A two-dimensional exciton moving across a magnetic field

An electron and a hole with mass ratio m_h/m_e = 1 have pseudomomentum K = 3 across a field B = 1, which puts their guiding centres K/B = 3 apart. In units with reduced mass and Coulomb coupling 1, their relative motion has H = ½p² + 0.125(x − 3)² + 0.125y² − 1/r. Enclose E, the lowest level with even parity under y → −y, in the 2D continuum.

Bounds, including intermediate ones, are rounded outwards (lower ones down, upper ones up), and each ε up to which W ≥ 0 is proved is rounded down. Gaps and percentages come from the printed numbers.

Expanded, H = H₀ − 1/r with H₀ = ½p² + 0.125r² − 0.75x + 1.125. Its normal modes have Ω = 0.5 along x; Ω = 0.5 along y. So its spectrum in the sector starts at E₀ = 0.5.

Dropping the harmonic terms leaves the Coulomb level n = 1/2, so E ≥ −2. Giving 0.49p² to the attraction puts its level n = 1/2 at −2/0.98. Then H₀ − 0.49p² starts at 0.5·√0.02 ≥ 0.070. Together, E ≥ −1.971. From above, the trial function e^(−λr) with n, abs(m) = 1/2, 0 has ⟨H⟩ = 0.5λ² − 2λ + 1.125 + 0.1875/λ², and λ = 2 gives E ≤ −0.828.

To prove E ≥ ε, show that H − ε has no negative eigenvalue. For a share t of the kinetic energy, write H − ε = [t(p² + λ²)/2 − 1/r] + W. The bracket is diagonal in the Sturmians, which are Coulomb functions with the common exponent λ and ⟨1/r⟩ = 1. Its entries are tλn − 1, with n = radial nodes + |m| + ½, so only the first few are negative. If W ≥ 0, then W ≥ WP(PWP)⁻¹PW for any projector P (Aronszajn), and with P on a few Sturmians that leaves a finite matrix. For one function φ, with w = ⟨s, Wφ⟩ on each Sturmian s, the determinant changes sign, so that one negative eigenvalue is lifted, if ⟨φ, Wφ⟩ + Σw²/(tλn − 1) < 0. Sturmians left out of a table have w = 0.

Take t = 0.52, λ = 2.2 and ε = −0.929. Then H₀ − 0.26p² starts at 0.5·√0.48 ≥ 0.34641. That is at least ε + tλ²/2 = 0.3294, so W ≥ 0. For the single Sturmian φ with n, abs(m) = 1/2, 0,
  Wφ = [0.528/r − 0.366 + 0.125r² − 0.75x]φ.
The table has each operator's element between s and φ at λ = 1. By scaling, w is their sum with the weights −0.366/2.2 ≈ −0.16636, 0.125/2.2³ ≈ 0.011739 and −0.75/2.2² ≈ −0.15496, plus 0.528 for s = φ.
s (n, abs(m)) | overlap | r² | x | w | tλn − 1 | w²/(tλn − 1)
1/2, 0 | 1/2 | 3/4 | 0 | 0.4536 | −0.428 | −0.4807
3/2, 0 | −1/2 | −9/4 | 0 | 0.05677 | 0.716 | 0.0045
3/2, 1 | 0 | 0 | 3/4 | −0.1162 | 0.716 | 0.01886
5/2, 0 | 0 | 9/4 | 0 | 0.02641 | 1.86 | 3.7e-4
5/2, 1 | 0 | 0 | −√3/4 | 0.06710 | 1.86 | 0.0024
7/2, 0 | 0 | −3/4 | 0 | −0.008804 | 3.004 | 2.6e-5
The last column and ⟨φ, Wφ⟩ = 0.4536 add up to −9.4e-4 < 0. That lifts the bracket's only negative entry, so E ≥ −0.929.

A mixture φ = Σ c·s does better, at t = 0.59, λ = 2 and ε = −0.88. Then H₀ − 0.295p² starts at 0.5·√0.41 ≥ 0.32015. That covers ε + tλ²/2 = 0.3. With ⟨X⟩ for ⟨s, Xφ⟩ at λ = 2,
  w = ⟨s, Wφ⟩ = 0.82·n·c + 0.005⟨1⟩ + 0.125⟨r²⟩ − 0.75⟨x⟩.
s (n, abs(m)) | c | ⟨1⟩ | ⟨r²⟩ | ⟨x⟩ | w | tλn − 1 | w²/(tλn − 1)
1/2, 0 | 15 | 3.750 | 1.406 | 0.1875 | 6.204 | −0.41 | −93.88
3/2, 0 | 0 | −3.750 | −4.219 | −0.5625 | −0.1243 | 0.77 | 0.020
3/2, 1 | 1 | 0.75000 | 0.93750 | 2.8125 | −0.7584 | 0.77 | 0.75
5/2, 0 | 0 | 0 | 4.219 | 0.5625 | 0.1055 | 1.95 | 0.0057
5/2, 1 | 0 | −0.4330 | −1.624 | −1.624 | 1.013 | 1.95 | 0.53
5/2, 2 | 0 | 0 | 0 | 0.5413 | −0.4060 | 1.95 | 0.085
7/2, 0 | 0 | 0 | −1.4063 | −0.18750 | −0.03516 | 3.13 | 3.9e-4
7/2, 1 | 0 | 0 | 1.148 | 0 | 0.1435 | 3.13 | 0.0066
7/2, 2 | 0 | 0 | 0 | −0.2421 | 0.1816 | 3.13 | 0.011
9/2, 1 | 0 | 0 | −0.2965 | 0 | −0.03706 | 4.31 | 3.2e-4
Here Σ cw = 92.30 and the last column sums to −92.47. Their total is negative, so E ≥ −0.88.

Now P takes all Sturmians with n ≤ N. The upper bound is Rayleigh–Ritz's in the same shells, with its own λ, and both are checked in interval arithmetic.
N | functions | λ | t | lower | upper | gap/binding | seconds, given λ
1/2 | 1 | 2.1 | 0.56 | −0.926 | −0.828 | 0.071 | 0.02
3/2 | 3 | 1.8 | 0.7 | −0.8735 | −0.8679 | 0.0041 | 0.02
5/2 | 6 | 2.3 | 0.46 | −0.87202 | −0.87102 | 7.3e-4 | 0.02
9/2 | 15 | 2 | 0.59 | −0.8715610 | −0.8715487 | 9.0e-6 | 0.02
13/2 | 28 | 2 | 0.59 | −0.87155507 | −0.87155480 | 2.0e-7 | 0.02
The binding energy obeys 1.37155480 ≤ E₀ − E ≤ 1.37155507, and relative gaps use its lower end. The earlier lower bounds fall short of the best upper one by 82% (free atom), 80% (shared kinetic energy), 4.2% (one-function projection) and 0.62% (mixture).

Perturbation theory from −2 adds 75/64 at first order, and −0.002426 (|m| = 0) and −0.04614 (|m| = 1) at second order. Its total, −0.87669, is below the best lower bound by 0.37% of the binding energy.

At N = 5/2 and λ = 2.3, a small t leaves more Sturmians with tλn < 1, and a large t makes W ≥ 0 fail sooner:
t | 1/(tλ) | W ≥ 0 is proved up to ε = | lower
0.05 | 8.70 | 0.355 | none found
0.1 | 4.35 | 0.209 | none found
0.3 | 1.45 | −0.376 | −0.8734
0.46 | 0.945 | −0.850 | −0.87202
0.72 | 0.604 | −1.640 | −1.641

The best Ritz function's moments (uncertified), with the first trial's in brackets, are ⟨1/r⟩ ≈ 3.93 (4.00), ⟨x²⟩ ≈ 0.232 (0.188), ⟨y²⟩ ≈ 0.187 (0.188) and ⟨x⟩ ≈ 0.123 (0). The weights of abs(m) = 0, 1 and 2 are 0.9800, 0.0193 and 6.4e-4.

Varying K/B, which leaves E₀ the same:
K/B | binding at least | at most
0.3 | 2.4442 | 2.4443
1.8 | 2.0641 | 2.0643
3 | 1.3715 | 1.3716
3.9 | 0.6319 | 0.6321

The sector's lowest level of H + gx is concave in g, and its slope is the mean ⟨x⟩. So the chords between lower bounds at ±g and E ≤ −0.87155480 enclose that mean.
g | lower at g | lower at −g | mean ≥ | ≤
0.2 | −0.85142136 | −0.90284830 | 0.100 | 0.157
0.02 | −0.86914837 | −0.87406397 | 0.1203 | 0.1255
0.002 | −0.87130989 | −0.87180126 | 0.12245 | 0.12323
The exciton's velocity is dE/dK = 0.25·(3 − ⟨x⟩), so 0.71919 ≤ dE/dK ≤ 0.71939, against 0.75 without the field.